Do 3pσ and 3dσ cross in LiH³⁺?

An electron in ℝ³ has H = −½Δ − 3/r_A − 1/r_B in atomic units, with A and B fixed R apart. In ξ = (r_A+r_B)/R and η = (r_B−r_A)/R, the level 3pσ has axial angular momentum m = 0, one node in ξ and one node in η, and 3dσ has m = 0, no node in ξ and 2 nodes in η (the names are those of the united atom). Are their energies E(R) ever equal?

Bounds are rounded outwards (lower ones down, upper ones up). The column "apart by at least" and the percentage come from the printed bounds.

3pσ starts from charge 4's 3p as −8/9 − (32/135)R². 2sσ and 3pσ never cross, so at large R they end at −9/8 (n = 2 on A) and −1/2 (n = 3 on A), 3pσ with parabolic numbers n₁ = 1, n₂ = 1. There it is about −1/2 − 1/R.
3dσ starts from charge 4's 3d as −8/9 − 0.03386R². 1sσ, 2pσ and 3dσ never cross, so at large R they end at −9/2 (n = 1 on A), −9/8 (n = 2 on A) and −1/2 (n = 1 on B) (in a tie B's state is lower, as it feels the larger neighbour), 3dσ with parabolic numbers n₁ = 0, n₂ = 0. There it is about −1/2 − 3/R.
These series put 3pσ lower at small R and 3dσ lower at large R.

With E = −2p²/R², 2r_Ar_B(H−E) is the sum of X = −∂(ξ²−1)∂ + p²(ξ²−1) − 4Rξ on ξ > 1 and Y = −∂(1−η²)∂ + p²(1−η²) − 2Rη on |η| < 1. 3pσ pairs X's second eigenvalue α with Y's second β, and 3dσ the lowest with the third. As α + β grows with p and vanishes at the level, a level is above a trial energy exactly when its α + β > 0 there. On Laguerre and Legendre series, X and Y are diagonal plus a sum of squares. Dropping the squares beyond a cut gives exact floors under α and β, and zeroing the coefficients beyond it gives ceilings.
At R = 1 and p = 0.685, 3pσ has α ≤ −2.61 and β ≤ 2.53, so α + β ≤ −0.08; 3dσ has α ≥ −6.26 and β ≥ 6.31, so α + β ≥ 0.05. So 3pσ < −2(0.685/1)² < 3dσ.
At R = 1.5 and p = 1.04, 3pσ has α ≥ −2.8 and β ≥ 3.1, so α + β ≥ 0.3; 3dσ has α ≤ −6.9 and β ≤ 6.8, so α + β ≤ −0.1. So 3dσ < −2(1.04/1.5)² < 3pσ.
Hence they cross between 1 and 1.5. At 1.5, cuts at N Laguerre and L Legendre terms give:
N | L | 3dσ | 3pσ | apart by at least | time
3 | 4 | [−1.079, −0.990] | [−0.926, −0.918] | 0.064 | 9 ms
3 | 6 | [−0.9957, −0.9954] | [−0.9186, −0.9185] | 0.0768 | 9 ms

Bisecting [1, 1.5], with cuts that enclose each level to 1/30 of their difference before rounding:
R | 3pσ | 3dσ | lower | N, L (each the larger of the two levels')
1.2 | [−0.9445, −0.9442] | [−0.9521, −0.9519] | 3dσ | 3, 6
1.1 | [−0.951, −0.950] | [−0.941, −0.940] | 3pσ | 3, 6
1.15 | [−0.9478, −0.9477] | [−0.9460, −0.9459] | 3pσ | 4, 6
1.18 | [−0.9459, −0.9457] | [−0.9496, −0.9494] | 3dσ | 4, 6
1.16 | [−0.947065, −0.947064] | [−0.947111, −0.947109] | 3dσ | 5, 7
1.155 | [−0.94740, −0.94738] | [−0.94655, −0.94651] | 3pσ | 4, 6
1.158 | [−0.94721, −0.94719] | [−0.94688, −0.94687] | 3pσ | 4, 7
A crossing lies in [1.158, 1.16], a range of 0.17%. The product RE falls as R grows, by the virial theorem, so the energy there is between 1.16×(−0.94707)/1.158 ≥ −0.9488 and 1.158×(−0.94719)/1.16 ≤ −0.9455, using long cuts for 3pσ's floor at 1.16 and its ceiling at 1.158.

There, uncertified, 3pσ has kinetic energy 0.870, ⟨ξ⟩ = 2.48 and ⟨η⟩ = −0.25 in its eigenfunctions of X and Y, and 3dσ has 1.085, 2.93 and −0.11, so the slopes differ by 0.215/1.16 ≈ 0.19. Both have m = 0, yet the non-crossing rule fails, because α is a further conserved quantity: about −2.69 for 3pσ and −6.43 for 3dσ.

Since RE falls, on a stretch [x, y] the difference 3pσ − 3dσ is at least (y × 3pσ's floor at y − x × 3dσ's ceiling at x)/y:
on [2.26, 3], (2.26×1.12 − 3×0.79)/3 ≥ 0.0537;
on [1.92, 2.26], (1.92×1.06 − 2.26×0.85)/2.26 ≥ 0.0505;
on [1.72, 1.92], (1.72×1.03 − 1.92×0.88)/1.92 ≥ 0.0427;
on [1.58, 1.72], (1.58×1 − 1.72×0.9)/1.72 ≥ 0.0186;
on [1.5, 1.58], (1.5×0.995 − 1.58×0.911)/1.58 ≥ 0.0336.
That excludes a crossing from 1.5 to 3.